How much frustration a ferromagnet on a four-coordinated hexagonal net survives, J = (J₁, −1, −1)

Spins 1/2 sit on an infinite four-coordinated hexagonal net. Its 3D cell has twelve sites (A1 to A12), and A9(0,0,1) is A9 shifted by (0,0,1) cells. Each cell's 24 bonds form three symmetry classes:
class 1, J₁ > 0: A1–A9(0,0,1), A2–A10, A3–A6, A4–A5, A7–A12, A8–A11 (making dimers)
class 2, J₂ = −1: A1–A2, A1–A11(0,0,1), A2–A3, A3–A4, A4–A12, A5–A6, A5–A7, A6–A10, A7–A8, A8–A9, A9–A10(0,0,−1), A11–A12 (making chains)
class 3, J₃ = −1: A1–A5(0,−1,0), A2–A7(1,0,0), A3–A8(1,1,0), A4–A9(0,1,0), A6–A11(1,1,1), A10–A12(1,0,1) (making dimers)
H = Σ J Sᵢ·Sⱼ counts each bond once, with ħ = 1. Bound J₁*, the largest J₁ at which the fully polarized state is a ground state.

Bounds are rounded outwards (lower ones down, upper ones up). Gaps and percentages come from the printed bounds.

Let p₁, p₂, p₃ average the singlet projector Π = 1/4 − S·S by class. A cell's energy exceeds the polarized state's by −6J₁p₁ + 12p₂ + 6p₃. Three spins obey aΠ₁₂ + bΠ₂₃ ≥ Π₁₃/(1/a + 1/b) for a, b > 0, like conductances in series. The path A1–A11(0,0,1)–A6(−1,−1,0)–A10(−1,−1,0)–A12(0,−1,1)–A4(0,−1,1)–A9(0,0,1) spans a class-1 bond. Sharing each ferromagnetic coupling among that path's symmetry copies gives 2/3 to each of its three class-2 bonds and 1/3 to each of its three class-3 bonds. So J₁* ≥ 1/(3 × 3/2 + 3 × 3) = 2/27.

To test magnons of long wavelength, tilt the spins by small angles proportional to u = 0, −2, −4, −6, 1, 3, −1, −3, −5, 5, −10, −8 on A1, A2, A3, A4, A5, A6, A7, A8, A9, A10, A11, A12, growing by 0, 0 and 12 per cell along the axes. A bond's Π is then proportional to (Δu)², and by class Σ(Δu)² is 6 × 7² = 294, 12 × 2² = 48 and 6 × 1² = 6. So J₁* ≤ (48 + 6)/294 = 9/49 < 0.184.

This optimized state lies below the polarized one for J₁ over its entry, by interval arithmetic.
state | J₁* ≤
one magnon, with Bloch phases (120°, 120°, 0°) per cell | 0.178
A search for compact bound states of two, three or four magnons found none that beats one magnon.

Spread the coefficients of −6J₁p₁ + 12p₂ + 6p₃ over a cluster to make an operator W, perhaps with added terms whose weights cancel over equivalent places. If W ≥ 0, then summing its symmetry copies shows that no state lies below the polarized one, so J₁* ≥ J₁. Here are four of 18 clusters tried with tuned weights, each the best trade-off of bound and simplicity in its size range:
I, a square with two of its eight neighbours and two further sites: A1, A2, A10, A9(0,0,1), A5(0,−1,0), A12(1,0,1), A6(0,−1,0), A11(1,0,1)
II, a square with four of its eight neighbours and two further sites: A1, A2, A10, A9(0,0,1), A5(0,−1,0), A12(1,0,1), A7(1,0,0), A4(0,−1,1), A6(0,−1,0), A11(1,0,1)
III, a square with six of its eight neighbours and two further sites: A1, A2, A10, A9(0,0,1), A6, A11(0,0,1), A5(0,−1,0), A12(1,0,1), A7(1,0,0), A4(0,−1,1), A6(0,−1,0), A11(1,0,1)
IV, a square with its eight neighbours and two further sites: A1, A2, A10, A9(0,0,1), A6, A11(0,0,1), A3, A8(0,0,1), A5(0,−1,0), A12(1,0,1), A7(1,0,0), A4(0,−1,1), A6(0,−1,0), A11(1,0,1)
The table has the best J₁ at which a search by Newton's method certified each, to 0.001, with the number of free weights in brackets.
cluster | sites | equal weights | tuned weights | added pair terms | added four-site terms | gap relative to 0.178 | seconds
I | 8 | 0.071 | 0.074 (2) | 0.074 (3) | none free | 58% | 0.4
II | 10 | 0.049 | 0.074 (3) | 0.114 (8) | 0.115 (26) | 35% | 3
III | 12 | 0.044 | 0.074 (4) | 0.119 (12) | not run | 33% | 4
IV | 14 | 0.038 | 0.074 (6) | 0.121 (18) | not run | 32% | 21

At J₁ = 0.074, number the sites of I from 1 to 8 and share out these weights evenly:
Π, class 1, total −0.444: −0.444 over 1–4, 2–3
Π, class 2, total 12: 4 over 1–2, 3–4; 8 over 5–7, 6–8
Π, class 3, total 6: 4 over 1–5, 3–6; 2 over 7–8
Interval Cholesky factorization proves W ≥ 0.00019 outside the polarized multiplet, where it vanishes, so J₁* ≥ 0.074.

The best lower bound is the table's entry for IV with added pair terms, whose certificate isn't printed. So 0.121 ≤ J₁* ≤ 0.178. Cluster IV closes 45% of the distance from 2/27 to 0.178. No state tried beats the single magnon's 0.178, but the bounds leave room for one.